Lower bounds from spin-reflection positivity for an 11-site piece of the square lattice in the Hubbard model

The sites, with one orbital each, lie on a square grid:

 1   2       3   4
 5   6   7   8   9
10      11

The 12 nearest-neighbour bonds are 1–2, 3–4, 5–6–7–8–9, 1–5, 2–6, 3–8, 4–9, 5–10 and 7–11. The Hamiltonian is H = −Σ tᵢⱼhᵢⱼ + U Σ nᵢ↑nᵢ↓, where hᵢⱼ = Σσ (c†ᵢσ cⱼσ + h.c.) hops along a bond. The hopping tᵢⱼ is 2 on 3–4 and 4–9, and 1 on the other bonds, with U = 12.

E(M) is the lowest energy of this finite lattice model with 11 electrons and Sᶻ = M, that is, with total spin at least M. We certify these energies and the spin gap.

Bounds are rounded outwards (lower ones down, upper ones up), unless marked ≈. Differences and percentages come from the printed numbers.

Sites 1, 4, 6, 8, 10 and 11 form one sublattice, against five in the other, and we start from half the difference, M = 1/2. Exchange particles and holes for the down spins, with a sign on one sublattice. A state becomes a 462×462 matrix W, indexed by the occupations a of six up electrons and b of six down holes. H acts as L(W) = TW + WT + D∘W, where T is the spinless hopping, ∘ multiplies entries, and D(a, b) = 72 − 12a·b. The cross term is minus a Gram matrix.

Replacing a Hermitian W by |W| can't raise that term and changes no other, so some lowest state has W₀ ⪰ 0 (Lieb). If W ≻ 0 and L(W) ⪰ eW, then E(1/2) tr(W₀W) = tr(W₀L(W)) ≥ e tr(W₀W). This matrix form of Barta's bound needs only 462×462 factorizations for 213,444 amplitudes. The one-electron levels are ±3.208, ±2.300, ±1.414, ±0.650 and 0 (three times). W = 1 has L(W) = 2T, so the lowest six give e ≈ 2×(−7.572) = −15.144. The best determinant found gives −2.93277 and a converged Lanczos vector −3.85706. Errors below are measured from the latter, as shares of the correlation energy between the two, 0.92429.

The matrix exp(−βT) is a projected spin-density-wave state, and multiplying its entries by exp(−gD), a Gutzwiller factor, keeps it positive. With tr W² = 1 and δ = 10⁻⁷ added to the diagonal, the largest e and the Rayleigh quotient bracket E(1/2) (a dash is below −100):

β | g = 0 | g = 0.05 | g = 0.1 | g = 0.2 | g = 0.3
0.07 | [−9.6, −2.1] | [−11.9, −1.3] | [−13.3, −0.7] | [−15, −0.2] | [−15, 0.0]
0.15 | [−5.4, −3.12] | [−8.8, −2.4] | [−11.4, −1.5] | [−14, −0.5] | [−15, −0.1]
0.2 | [−13.4, −3.07] | [−7.1, −2.8] | [−10.3, −1.9] | [−13.6, −0.6] | [−15, −0.2]
0.4 | [−84, −0.2] | [−9.4, −3.29] | [−6.9, −2.99] | [−12.3, −1.2] | [−15, −0.3]
0.7 | [–, 4.9] | [−24, −2.0] | [−6.3, −3.45] | [−11.0, −1.7] | [−14, −0.5]
1.5 | [–, 11.0] | [−42, 1.0] | [−14, −2.91] | [−10.4, −2.0] | [−13.7, −0.7]

The best lower bound here, at β = 0.15 and g = 0, errs by 167%, and the best upper bound, at β = 0.7 and g = 0.1, by 44%. Lanczos vectors grown from W = 1 needn't be positive, so δ is tuned for their lower bounds.

steps | least eigenvalue of W | δ | E(1/2) ≥ | error | E(1/2) ≤ | error
4 | 0.007 | 0.03 | −6.00 | 232% | −3.248 | 66%
8 | −0.02 | 0.1 | −8.75 | 529% | −3.664 | 21%
12 | −0.008 | 0.03 | −9.74 | 636% | −3.757 | 11%
16 | −0.008 | 0.1 | −10.95 | 767% | −3.806 | 5.5%
24 | −0.006 | 0.1 | −13.41 | >1000% | −3.844 | 1.4%
32 | −0.002 | 0.03 | −12.87 | 975% | −3.8537 | 0.36%
48 | −2×10⁻⁴ | 0.001 | −7.59 | 404% | −3.85697 | 0.0097%

After 216 Lanczos steps, W's eigenvalues begin 0.442, 0.322, 0.227, 0.201 and 0.191. With δ = 10⁻¹⁰ it proves −3.85711 ≤ E(1/2) ≤ −3.85706, in 2.3 s. Other sectors go the same way.

M | size of W | free electrons | E(M) ≥ | E(M) ≤ | E(M) − E(M − 1)
1/2 | 462 | −15.144 | −3.8572 | −3.8570 | –
3/2 | 330 | −15.144 | −3.6677 | −3.6676 | [0.1893, 0.1896]
5/2 | 165 | −13.844 | −3.3291 | −3.3289 | [0.3385, 0.3388]
7/2 | 55 | −11.016 | −2.7454 | −2.7453 | [0.5835, 0.5838]
9/2 | 11 | −6.416 | −1.9230 | −1.9229 | [0.8223, 0.8225]
11/2 | 1 | 0.000 | 0.0000 | 0.0000 | [1.9229, 1.9230]

So the ground state is a doublet, and the lowest state of higher spin is 0.1893 to 0.1896 above it, against 0.000 for free electrons.